A sum of squares for three coupled anharmonic coordinates

A particle in three dimensions has H = −∇² + V with V = x²z²/4 + y⁴ + 2y²z² + z⁴/2 + 4x² (ħ²/2m = 1). E₀ is its lowest energy. Enclose E₀ between a sum of squares and a Gaussian.

Bounds are rounded outwards (lower ones down, upper ones up). Gaps and percentages come from the rounded numbers as printed.

For any real vector field W, H = ΣAᵢ†Aᵢ + U with Aᵢ = ∂ᵢ + Wᵢ and U = V + div W − |W|². So E₀ ≥ min U.

W = (x, y, z) has div W = 3 and |W|² = x² + y² + z², so
  U = x²z²/4 + y⁴ + 2y²z² + z⁴/2 + 3x² − y² − z² + 3
    = (y² + z²/2 − 1/2)² + (1/4)(z² − 1)² + x²z²/4 + y²z² + 3x² + 5/2
and E₀ ≥ 5/2 = 2.5.

W = (2x, 5y/4, z) has div W = 17/4 and |W|² = 4x² + 25y²/16 + z², so
  U = x²z²/4 + y⁴ + 2y²z² + z⁴/2 − 25y²/16 − z² + 17/4
    = (y² + z²/2 − 25/32)² + (1/4)(z² − 7/16)² + x²z²/4 + y²z² + 1839/512
and E₀ ≥ 1839/512 > 3.591.

Upper bound. Let ψ² be Gaussian with variances (α, β, δ) and mean 0, so that its kinetic energy is 1/(4α) + 1/(4β) + 1/(4δ). Here ⟨V⟩ = αδ/4 + 3β² + 2βδ + 3δ²/2 + 4α. With α = 1/4, β = 1/3 and δ = 1/3, E₀ ≤ (1 + 3/4 + 3/4) + (1/48 + 1/3 + 2/9 + 1/6 + 1) = 611/144 < 4.244.

So 3.591 ≤ E₀ ≤ 4.244, a gap of 16% of the zero-point energy. Numerically (uncertified) E₀ ≈ 4.1944. On the same scale the lower bounds 2.500 and 3.591 miss it by 40% and 14%, and the upper by 1.2%.